Weighted cluster bounds for the spinless t–V model on the chain of linked triangles at n = 1/2

Spinless fermions move on an infinite one-dimensional lattice with sites A, B and C in each cell. Each cell's bonds, with the far end's cell offset in brackets, are of three types:
  α (in triangles): A–B, B–C
  β (in triangles): A–C
  γ (links): C–A(1)
Coordination numbers are 3 for A and C, and 2 for B.

  H = Σ_bonds [−t T_ij + V q_i q_j],

with T_ij = c†_i c_j + h.c. and q_i = n_i − ½. Here t = 1 and V = 0.5. There are n = 1/2 fermions per site, or 3/2 per cell, and e is the ground-state energy per site. How well do clusters of 2 to 14 sites bound e from below?

Bounds are rounded outwards (lower ones down, upper ones up), and a tiny safety margin can shift even round values. Unless stated otherwise, gaps and percentages come from the printed numbers.

Single bonds. First write H as a sum of two-site operators h.
  α, 2 per cell (1 = A, 2 = B): h = −T_12 + 0.5 q_1 q_2. With N = 0 to 2 fermions the lowest levels are 0.125, −1.125 and 0.125.
  β, 1 per cell (1 = A, 2 = C): the same h as α.
  γ, 1 per cell (1 = C, 2 = A): the same h as α.
The minima add, so e ≥ [2 × (−1.125) − 1.125 − 1.125]/3 = −1.5000.

Upper bounds come from trial states. Uncorrelated sites, filled at random, have energy 0. A Hartree–Fock state with about equal densities on equivalent sites gives e ≤ −0.72329. Matrix-product states of bond dimension 16 and 40 give e ≤ −0.72551 and −0.72559. A gap is the distance from a lower bound to −0.72559, relative to the energy 0.72559 gained over the uncorrelated sites.

Anderson's clusters. Averaging a ground state over the lattice's symmetries keeps its energy and gives equivalent terms equal means. The equivalent sites are A ~ C. So if a cluster operator h has the same total coefficient, for each type of term, as one cell of H − μ Σ q_i, then 3e = ⟨h⟩, which is at least the lowest level λ of h over all sectors of particle number. Each bound has its own best μ, and a cluster's means refer to a mixture of the lowest states of h with the right density. Several clusters (I, II, …) may share h, and then their λ add. In equal sharing, each of them counts once for every symmetric copy that it has per cell. The table gives the lower bound on e when each total is shared equally, and when the shares are optimized. Sites are named by position, so B1 is site B of cell 1.
row | sites | shape | bonds | largest sector | equal weights | optimized | gap | seconds
(a) | A0 B0 C0; B0 C0 A1 | triangle; path | 2α 1β; 1α 1γ | 3 | −1.00360 | −0.87809 | 21% | <0.1
(b) | A0 B0 C0 A1 | triangle, one dangling site | 2α 1β 1γ | 6 | −0.89177 | −0.80169 | 10% | <0.1
(c) | A0 B0 C0 A1 B1 | triangle, two dangling sites | 3α 1β 1γ | 10 | −0.83923 | −0.77760 | 7.2% | <0.1
(d) | C0 A1 B1 C1 A2 | triangle, two dangling sites | 2α 1β 2γ | 10 | −0.81681 | −0.77187 | 6.4% | <0.1
(e) | A0 B0 C0 A1 B1 C1 | two triangles | 4α 2β 1γ | 20 | −0.83334 | −0.74659 | 2.9% | <0.1
(f) | A0 B0 C0 A1 B1 C1 A2 | two triangles, one dangling site | 4α 2β 2γ | 35 | −0.79156 | −0.74099 | 2.1% | 0.1
(g) | A0 B0 C0 A1 B1 C1 A2 B2 | two triangles, two dangling sites | 5α 2β 2γ | 70 | −0.79354 | −0.74051 | 2.1% | 0.2
(h) | C0 A1 B1 C1 A2 B2 C2 A3 | two triangles, two dangling sites | 4α 2β 3γ | 70 | −0.81080 | −0.74053 | 2.1% | 0.1
(i) | A0 B0 C0 A1 B1 C1 A2 B2 C2 | three triangles | 6α 3β 2γ | 126 | −0.77618 | −0.73609 | 1.4% | 0.2
(j) | A0 B0 C0 A1 B1 C1 A2 B2 C2 A3 | three triangles, one dangling site | 6α 3β 3γ | 252 | −0.77736 | −0.73575 | 1.4% | 0.6
(k) | A0 B0 C0 A1 B1 C1 A2 B2 C2 A3 B3 C3 | four triangles | 8α 4β 3γ | 924 | −0.76549 | −0.73120 | 0.77% | 0.8
(l) | A0 B0 C0 A1 B1 C1 A2 B2 C2 A3 B3 C3 A4 B4 | four triangles, two dangling sites | 9α 4β 4γ | 3432 | −0.76145 | −0.73080 | 0.72% | 12
(m) | C0 A1 B1 C1 A2 B2 C2 A3 B3 C3 A4 B4 C4 A5 | four triangles, two dangling sites | 8α 4β 5γ | 3432 | −0.76855 | −0.73077 | 0.71% | 4
With equal weights (e), (g), (h), (j) and (m) each lose to some smaller cluster. Optimized, (e) with 6 sites beats every equal-weight row.

Number the sites as listed, from 1. Row (a) has bonds α 12 23, β 13 in I and α 12, γ 23 in II. Its optimized weights, at μ = 0.66, round to
  h on I = −1.61(T_12 + T_23)/2 − T_13 + 0.73(q_1 q_2 + q_2 q_3)/2 + 0.5 q_1 q_3 − 2.07(q_1 + q_3)/2 − 0.62 q_2.
  h on II = −0.39 T_12 − T_23 + 0.27 q_1 q_2 + 0.5 q_2 q_3 + 0.39 q_2 + 0.36 q_3 − 0.04 q_1.
With 0, 1, 2, … fermions the lowest levels are about 1.65, −1.432, −1.435, −1.04 on I; −0.16, −1.203, −1.199, 0.55 on II. The proved minima give e ≥ [−1.43501 − 1.20271]/3 = −0.87924. A separate certificate, not shown, has less rounded coefficients, and its own minima over all particle numbers give −0.87809.

Row (d) has bonds α 23 34, β 24, γ 12 45. Its optimized weights, at μ = 0.55, round to
  h = −2(T_23 + T_34)/2 − T_24 − (T_12 + T_45)/2 + (q_2 q_3 + q_3 q_4)/2 + 0.5 q_2 q_4 + 0.5(q_1 q_2 + q_4 q_5)/2 + 0.2(q_1 + q_5)/2 − 1.3(q_2 + q_4)/2 − 0.55 q_3.
The levels are about 1.32, −1.93, −2.316, −2.315, −1.55, −0.33. The proved minimum gives e ≥ −2.31593/3 ≥ −0.77198. A separate certificate with less rounded coefficients gives −0.77187.

Row (e) has bonds α 12 23 45 56, β 13 46, γ 34. Its optimized weights, at μ = 0.69, round to
  h = −0.44(T_12 + T_56)/2 − 1.56(T_23 + T_45)/2 − (T_13 + T_46)/2 − T_34 + 0.52(q_1 q_2 + q_5 q_6)/2 + 0.48(q_2 q_3 + q_4 q_5)/2 + 0.5(q_1 q_3 + q_4 q_6)/2 + 0.5 q_3 q_4 − 0.3(q_1 + q_6)/2 − 1.08(q_3 + q_4)/2 − 0.69(q_2 + q_5)/2.
The levels are about 1.53, −0.98, −2.225, −2.240, −2.239, −2.00, −0.54. The proved minimum gives e ≥ −2.24005/3 ≥ −0.74669. A separate certificate with less rounded coefficients gives −0.74659.

Row (i) has bonds α 12 23 45 56 78 89, β 13 46 79, γ 34 67. In its certificate, at μ = 0.66, h is the sum over rows of the coefficient times the average of the operators.
operators | equal share | mean at equal shares (uncertified) | optimized coefficient, rounded
T_ij on α bonds, total −2:
  T_12, T_89 | 1/3 | 0.88 | −0.28
  T_23, T_78 | 1/3 | 0.31 | −0.68
  T_45, T_56 | 1/3 | 0.44 | −1.04
T_ij on β bonds, total −1:
  T_13, T_79 | 2/3 | 0.31 | −0.47
  T_46 | 1/3 | 0.19 | −0.53
q_i q_j on α bonds, total 1:
  q_1 q_2, q_8 q_9 | 1/3 | −0.19 | 0.1
  q_2 q_3, q_7 q_8 | 1/3 | −0.03 | 0.3
  q_4 q_5, q_5 q_6 | 1/3 | −0.06 | 0.6
q_i q_j on β bonds, total 0.5:
  q_1 q_3, q_7 q_9 | 2/3 | −0.03 | 0.21
  q_4 q_6 | 1/3 | −0.01 | 0.29
q_i on A and C, total −1.32:
  q_1, q_9 | 1/3 | −0.06 | −0.23
  q_3, q_7 | 1/3 | 0.03 | −0.4
  q_4, q_6 | 1/3 | 0.06 | −0.69
q_i on B, total −0.66:
  q_2, q_8 | 2/3 | −0.06 | −0.31
  q_5 | 1/3 | 0.05 | −0.35
The terms that leave no choice add −(T_34 + T_67)/2 + 0.5(q_3 q_4 + q_6 q_7)/2.
The levels are about 1.49, −0.42, −1.37, −2.09, −2.208, −2.208, −2.177, −2.07, −1.43, −0.49. The proved minimum gives e ≥ −2.20838/3 ≥ −0.73613. A separate certificate with less rounded coefficients gives −0.73609. Equal weights let ⟨T_12⟩ exceed ⟨T_23⟩ by 0.57, and the optimum brings both to about 0.59.

Reweighting (i) gains 0.04009, or 79% of its gap at equal weights. By the unrounded bounds of separate runs, reweighting only T_ij gives 90% of that gain, only q_i q_j gives 80% and only q_i gives 27%. Reweighting all but T_ij gives 82%, all but q_i q_j gives 99% and all but q_i gives 92%.

The gap 0.01050 of (i) splits among the terms of H by the difference of their uncertified means:
term | coefficient per site | mean in the bound | in the best trial state | part of the gap
T_ij on α bonds | −2/3 | 0.5917 | 0.5800 | 0.0078
T_ij on β bonds | −1/3 | 0.2132 | 0.2308 | −0.0059
T_ij on γ bonds | −1/3 | 0.6501 | 0.6300 | 0.0067
q_i q_j on α bonds | 1/3 | −0.0999 | −0.0954 | 0.0015
q_i q_j on β bonds | 1/6 | −0.0105 | −0.0137 | −0.0005
q_i q_j on γ bonds | 1/6 | −0.1131 | −0.1075 | 0.0009

Result: −0.73077 ≤ e ≤ −0.72559, a gap of 0.71%. The lower bound comes from row (m), by a separate certificate that is not shown.